The order of the low levels of CH₂⁶⁺ (line, R = 1 bohr)

Two electrons move in the continuum around fixed nuclei: C, H(1) and H(2) lie on a line in that order, with spacing R, where R = 1. In atomic units Ĥ = h₁ + h₂ + 1/r₁₂, with h = −∇²/2 − 6/r_C − 1/r_H(1) − 1/r_H(2). Energies omit the nuclear repulsion, 1/1 + 6/1 + 6/2 = 10. The point group is C∞v, of whose rotations about the z axis only multiples of 45° are used to sort the states. Levels are numbered 1¹Σ⁺, 2¹Σ⁺, … in each sector. How much of their order can be proved?

Bounds are rounded outwards (lower ones down, upper ones up). Gaps come from the printed numbers.

The states of h below −1.55 are counted by the eigenvalues above 1 of its Birman–Schwinger kernel. Expanding that in 1950 Sturmians, with a bound on the rest, shows that eigenvalue number 31 is at most 0.976, so there are only 30: 10×σ + 6×π + 3×δ + φ. Gaussian orbitals |i⟩ approximate those, and 6×σ + 3×π + δ more allow for correlation. Bounds on their residuals prove h ≥ Σ eᵢ|i⟩⟨i| − 1.55(1 − P), where P projects on all 44. These are the main ones used below, with their radius about the centre of charge, their mean inverse distance from each kind of centre (which shows where they sit) and their e:

orbital | √⟨r²⟩ | ⟨1/r_C⟩ | ⟨1/r_H(1)⟩ | ⟨1/r_H(2)⟩ | e
1σ | 0.470 | 6.00 | 1.00 | 0.50 | −19.505
2σ | 0.796 | 1.44 | 1.79 | 0.75 | −6.776
1π | 0.928 | 1.54 | 0.90 | 0.50 | −5.863
3σ | 1.20 | 1.55 | 0.66 | 0.41 | −5.552
4σ | 1.5 | 0.86 | 1.13 | 1.34 | −4.125
2π | 1.6 | 0.77 | 0.85 | 0.65 | −3.352
5σ | 1.8 | 0.73 | 0.86 | 0.53 | −3.202
1δ | 1.7 | 0.74 | 0.64 | 0.45 | −3.026
3π | 2.1 | 0.72 | 0.53 | 0.37 | −2.852
6σ | 2.4 | 0.72 | 0.42 | 0.30 | −2.697

Without repulsion a configuration has its bare energy, the sum of its e. A state with an electron outside P is only known to lie above −19.505 − 1.55 = −21.055, a ceiling on every bound from these orbitals. Bazley's projection restores part of the repulsion: by Cauchy–Schwarz, 1/r₁₂ is at least the operator that is (Q r₁₂ Q)⁻¹ on a set Q of configurations and 0 elsewhere, so that replacement lowers every level. Here Q holds all 1936 products, and the true Ĥ in the same space gives upper bounds (49 s). Each gap is relative to the level's distance below the one-electron ion at −19.503.

level | leading configuration (uncertified) | its bare energy | lower | upper | gap
1¹Σ⁺ | (1σ)² 99% | −19.505 − 19.505 = −39.010 | −35.657 | −35.405 | 1.6%
1³Σ⁺ | 1σ 2σ 97% | −19.505 − 6.776 = −26.281 | −25.117 | −25.105 | 0.21%
2¹Σ⁺ | 1σ 2σ 96% | −19.505 − 6.776 = −26.281 | −24.991 | −24.953 | 0.70%
1³Π | 1σ 1π 97% | −19.505 − 5.863 = −25.368 | −24.067 | −24.051 | 0.35%
1¹Π | 1σ 1π 96% | −19.505 − 5.863 = −25.368 | −23.948 | −23.909 | 0.89%
2³Σ⁺ | 1σ 3σ 97% | −19.505 − 5.552 = −25.057 | −23.873 | −23.860 | 0.30%
3¹Σ⁺ | 1σ 3σ 95% | −19.505 − 5.552 = −25.057 | −23.719 | −23.676 | 1.0%
3³Σ⁺ | 1σ 4σ 95% | −19.505 − 4.125 = −23.630 | −22.886 | −22.870 | 0.48%
4¹Σ⁺ | 1σ 4σ 93% | −19.505 − 4.125 = −23.630 | −22.830 | −22.799 | 0.94%
2³Π | 1σ 2π 96% | −19.505 − 3.352 = −22.857 | −22.151 | −22.132 | 0.72%
2¹Π | 1σ 2π 94% | −19.505 − 3.352 = −22.857 | −22.134 | −22.110 | 0.92%
4³Σ⁺ | 1σ 5σ 96% | −19.505 − 3.202 = −22.707 | −22.050 | −22.033 | 0.67%
5¹Σ⁺ | 1σ 5σ 95% | −19.505 − 3.202 = −22.707 | −22.038 | −22.018 | 0.80%
1³Δ | 1σ 1δ 96% | −19.505 − 3.026 = −22.531 | −21.850 | −21.829 | 0.90%
1¹Δ | 1σ 1δ 96% | −19.505 − 3.026 = −22.531 | −21.849 | −21.827 | 0.95%
3³Π | 1σ 3π 94% | −19.505 − 2.852 = −22.357 | −21.715 | −21.700 | 0.68%
3¹Π | 1σ 3π 92% | −19.505 − 2.852 = −22.357 | −21.689 | −21.667 | 1.0%
5³Σ⁺ | 1σ 6σ 94% | −19.505 − 2.697 = −22.202 | −21.604 | −21.590 | 0.67%

The same calculation puts every other level at −21.564 or above, so exactly 5·1 + 4·2 + 5·3 + 4·6 = 52 states lie lower, counting each level's spin and spatial degeneracy. The proved order is 1¹Σ⁺ < 1³Σ⁺ < 2¹Σ⁺ < 1³Π < 1¹Π < 2³Σ⁺ < 3¹Σ⁺ < 3³Σ⁺ < 4¹Σ⁺ < {2³Π, 2¹Π} < {4³Σ⁺, 5¹Σ⁺} < {1³Δ, 1¹Δ} < 3³Π < 3¹Π < 5³Σ⁺, with overlapping enclosures in braces.

Separate Temple–Lehmann bounds with correlated Gaussians narrow 1¹Σ⁺ to [−35.4141285, −35.4141130], 1³Σ⁺ to [−25.107597, −25.106852] and 1³Π to [−24.05520, −24.05324].

Where one configuration makes up at least half of both a triplet and a singlet of the same symmetry, the best of these enclosures test Hund's rule. The means are those of the pure configuration in each spin:

configuration | levels | ⟨r₁₂⟩ | ⟨1/r₁₂⟩ | singlet − triplet | lower level
1σ 2σ | 1³Σ⁺, 2¹Σ⁺ | 0.967, 0.935 | 1.23, 1.44 | [0.115852, 0.154597] | triplet
1σ 1π | 1³Π, 1¹Π | 0.874, 0.827 | 1.38, 1.60 | [0.10524, 0.14620] | triplet
1σ 3σ | 2³Σ⁺, 3¹Σ⁺ | 0.962, 0.935 | 1.24, 1.50 | [0.141, 0.197] | triplet
1σ 4σ | 3³Σ⁺, 4¹Σ⁺ | 1.65, 1.64 | 0.781, 0.863 | [0.040, 0.087] | triplet
1σ 2π | 2³Π, 2¹Π | 1.60, 1.60 | 0.754, 0.782 | [−0.002, 0.041] | undecided
1σ 5σ | 4³Σ⁺, 5¹Σ⁺ | 1.74, 1.74 | 0.699, 0.719 | [−0.005, 0.032] | undecided
1σ 1δ | 1³Δ, 1¹Δ | 1.58, 1.58 | 0.738, 0.742 | [−0.020, 0.023] | undecided
1σ 3π | 3³Π, 3¹Π | 1.85, 1.84 | 0.689, 0.734 | [0.011, 0.048] | triplet